Young-diagram inequalities for the SU(3) sawtooth chain

For each n ∈ ℤ, the sites aₙ and bₙ have three states (colours), P swaps two sites, and

H = Σₙ [2 [P(aₙ, bₙ) + P(bₙ, aₙ₊₁)] + P(aₙ, aₙ₊₁)].

Bound the ground-state energy per cell, e, in exact rationals.

Bounds and percentage ranges are rounded outwards (lower ends down, upper ends up), but values after ≈ are rounded to the nearest. The gap and percentages come from the printed bounds.

Averaged over n, let x = ⟨P(aₙ, bₙ) + P(bₙ, aₙ₊₁)⟩/2 and y = ⟨P(aₙ, aₙ₊₁)⟩, so that e = 4x + y. A block here is two groups of sites, with one coupling inside each and one between them. The sum P(A) of all swaps in a group equals Σ(column − row) over the boxes of its Young diagram, which has at most three rows and is written by row lengths. The swaps across are P(A; B) = P(A ∪ B) − P(A) − P(B), and α⊗β → γ gives the diagrams of A, B and A ∪ B. A block's lowest level, averaged over its images under the lattice's symmetries, is a linear inequality on the means, and a linear program combines these.

Single bonds give x ≥ −1 and y ≥ −1, so e ≥ −4 − 1 = −5. Such blocks of three gain nothing in x and y alone.

Blocks of up to four sites:
- P(a₁, b₁, b₂; a₂) is least for [21]⊗[1] → [211], at −2 − 0 = −2, so 2x + y ≥ −2 (the last optimum had −3).
- 2P(a₁, a₂; b₁) − P(a₁, a₂) is least for [11]⊗[1] → [111], at 2(−3 + 1) − (−1) = −3, tied with [2]⊗[1] → [21], so 4x − y ≥ −3.
Then e = (4/3)(2x + y) + (1/3)(4x − y) ≥ −8/3 − 1 = −11/3 ≈ −3.6667. An optimal point is x = −5/6, y = −1/3.

Blocks of five sites:
- P(a₁, b₁, b₂, a₃; a₂) is least for [22]⊗[1] → [221], at −2 − 0 = −2, tied with [31]⊗[1] → [311], so x + y ≥ −1 (was −7/6).
Then e = (8/5)(x + y) + (3/5)(4x − y) ≥ −8/5 − 9/5 = −17/5 = −3.4. An optimal point is x = −4/5, y = −1/5. Such blocks of six gain nothing in x and y alone.

All two-group blocks of up to six among seven consecutive sites (ordered a₁, b₁, a₂, …), with 9 unknowns, stay at −17/5.

From above, take products of antisymmetrized blocks. A swap is −1 inside one, and between blocks its mean is the chance of equal colours. Periods of 1, 2, 3 and 4 cells were searched.
- Single sites, repeated every two cells: give colour 1 to a₁, colour 2 to b₁, b₂ and colour 3 to a₂. Then x = 0 and y = 0, so e ≤ 0.
- Pairs, repeated every two cells: antisymmetrize a₁b₁ in colours {1, 2} and a₂b₂ in colours {1, 3}. Then x = (−2×1 + 2×1/4)/4 = −3/8 and y = 1/4, so e ≤ −5/4 = −1.25.
- Up to three sites, repeated every three cells: antisymmetrize a₁b₁a₂ in a singlet and b₂a₃b₃ in a singlet. Then x = (−4×1 + 2×1/3)/6 = −5/9 and y = (−1 + 2×1/3)/3 = −1/9, so e ≤ −7/3 ≈ −2.3333.

Numerically, weighted clusters of 9 sites certify e ≥ −2.992 (1 s), and a matrix-product state of bond dimension 32 certifies e ≤ −2.855 (2 s). The gap between the rational bounds −17/5 and −7/3 is 1.067, about 24% of the best upper bound's depth below the infinite-temperature energy of 5/3. By the numerical bounds, the rational lower bound's own error is 38 to 52% of that gap.

The matrix-product state has x = −0.681 and y = −0.131 (uncertified). Its excess over −17/5 is the sum of each inequality's slack times its multiplier:

inequality | slack | multiplier | product
x + y ≥ −1 | 0.188 | 8/5 | 0.301
4x − y ≥ −3 | 0.407 | 3/5 | 0.244

These products, from the rounded means, add up to 0.545.

With coupling J on the y bonds, e = 4x + Jy. The inequalities above give:

J | optimal x, y | e ≥
0 to 4 | −4/5, −1/5 | −16/5 − (1/5)J
4 to 8 | 0, −1 | −J